Bounds on the charge gap of an open chain of 7 sites in the Hubbard model

The seven sites have one orbital each, and the six bonds are 1–2–…–7. The Hamiltonian is H = −t Σ hᵢⱼ + U Σ nᵢ↑nᵢ↓, where hᵢⱼ = Σσ (c†ᵢσ cⱼσ + h.c.) hops along a bond. Here t = 1 and U = 12, so energies are in units of t.

E(N) is the lowest energy of this finite lattice model with N electrons and any spin. We bound Δ = E(8) + E(6) − 2E(7).

Bounds are rounded outwards (lower ones down, upper ones up). Differences and percentages come from the printed numbers.

The one-electron levels are ±1.8478, ±1.4142, ±0.7654 and 0, so seven free electrons leave an open shell, with one in the orbital at 0. Site by site, the frontier orbital is (0.50, 0, −0.50, 0, 0.50, 0, −0.50) at 0. The graph is bipartite, so particle–hole symmetry gives E(8) = E(6) + 12.

energy | N = 6 | N = 7 | N = 8 | second difference
free electrons | −8.0548 | −8.0548 | −8.0548 | 0.0000
least interaction energy | 0 | 0 | 12 | 12
best determinant found (upper bounds) | −2.121 | −0.994 | 9.879 | 9.746
Lanczos vector (upper bounds) | −3.004 | −1.407 | 8.996 | 8.806

The Lanczos vectors have spins 0, 1/2 and 0. To prove Δ > 0, lower bounds on E(6) and E(8) must add up to more than 2×(−1.407) = −2.814. For each N we minimize ⟨H⟩ over moments for which ⟨A†B⟩ is a positive semidefinite matrix and ⟨A†(Σnᵢ − N)⟩ = 0, averaging over the symmetry (1↔7, 2↔6, 3↔5), and verify the dual solution in interval arithmetic. For N = 7 every multiplet has a member with total Sᶻ = ½, so that is fixed too. At odd N, operators that lead to an impossible sector are set to annihilate the state. Rung 0 draws A and B from 1, cᵢσ, nᵢ, nᵢ↑nᵢ↓, cᵢ↑cᵢ↓ and the spins Sᵢ, and each later rung adds a family, all together with adjoints, spin-rotated images and i ↔ j.

rung | added | most moments | seconds | E(6) ≥ | E(7) ≥ | E(8) ≥ | Δ ≥ | Δ ≤
0 | – | 101 | 0.09 | −8.055 | −8.055 | 3.945 | −1.296 | 22.102
1 | nᵢ↓cᵢ↑ on the 7 sites | 134 | 0.1 | −4.237 | −1.747 | 7.763 | 6.340 | 9.486
2 | Sᶻᵢcⱼ↑ + S⁻ᵢcⱼ↓ on the 6 bonds | 230 | 0.2 | −3.472 | −1.550 | 8.528 | 7.870 | 9.092
3 | Sᶻᵢcₖ↑ + S⁻ᵢcₖ↓ on the 5 pairs i, k two bonds apart | 350 | 0.3 | −3.352 | −1.462 | 8.648 | 8.110 | 8.916
4 | Sᵢ×Sⱼ on the 6 bonds | 378 | 0.3 | −3.352 | −1.452 | 8.648 | 8.110 | 8.896
5 | S⁺ᵢcⱼ↓ on the 6 bonds | 546 | 0.5 | −3.351 | −1.445 | 8.649 | 8.112 | 8.882
6 | c†c and cc on all 21 pairs (the D, Q and G conditions) | 982 | 1.9 | −3.310 | −1.432 | 8.690 | 8.194 | 8.856
7 | nᵢcⱼ↑ on the 6 bonds | 1159 | 3.1 | −3.195 | −1.431 | 8.805 | 8.424 | 8.854
8 | the spin-½ parts of c†cc, one factor per site, on the 5 connected triples | 1721 | 7.7 | −3.134 | −1.423 | 8.866 | 8.546 | 8.838

Rung 1 is the first to prove Δ > 0. By the last, seven electrons are favoured over both 6 and 8 for every chemical potential between −1.407 + 3.134 = 1.727 and 8.866 + 1.407 = 10.273. Rung 1 shows that the determinants' 9.746 is too high. The last brackets on the three energies are 0.130, 0.016 and 0.130 wide, which makes that on Δ 0.292 wide, or 3.3% of the trial states' |Δ|.

Rung 8 gives these bounds when it is told less about the sector.

rung 8 with | E(6) ≥ | E(7) ≥ | E(8) ≥ | Δ ≥ | Δ ≤
no condition on Sᶻ | −3.134 | −1.438 | 8.866 | 8.546 | 8.868
only ⟨Σnᵢ⟩ = N | −3.134 | −1.438 | 8.866 | 8.546 | 8.868

These are some of the last rung's uncertified moments, with the symmetry-averaged trial states' in brackets.

moment | N = 6 | N = 7 | N = 8
⟨n₁⟩ | 0.934 (0.943) | 1.000 (1.000) | 1.065 (1.057)
⟨n₂⟩ | 0.862 (0.879) | 1.000 (1.000) | 1.138 (1.121)
⟨n₃⟩ | 0.805 (0.786) | 1.000 (1.000) | 1.195 (1.214)
⟨n₄⟩ | 0.798 (0.784) | 1.000 (1.000) | 1.202 (1.216)
Σ⟨nᵢ↑nᵢ↓⟩ | 0.088 (0.090) | 0.113 (0.111) | 1.088 (1.090)

Around other electron numbers, rung 8 gives:

N | E(N) ≥ | E(N) ≤ | Δ ≥ | trial Δ | Δ ≤
3 | −4.203 | −4.202 | – | – | –
4 | −4.554 | −4.485 | 0.626 | 0.734 | 0.872
5 | −4.141 | −4.034 | 0.380 | 0.579 | 0.793
6 | −3.134 | −3.004 | 0.444 | 0.567 | 0.827
7 | −1.423 | −1.407 | 8.546 | 8.806 | 8.838
8 | 8.866 | 8.996 | 0.444 | 0.567 | 0.827
9 | 19.859 | 19.966 | 0.380 | 0.579 | 0.793
10 | 31.446 | 31.515 | 0.626 | 0.734 | 0.872
11 | 43.797 | 43.798 | – | – | –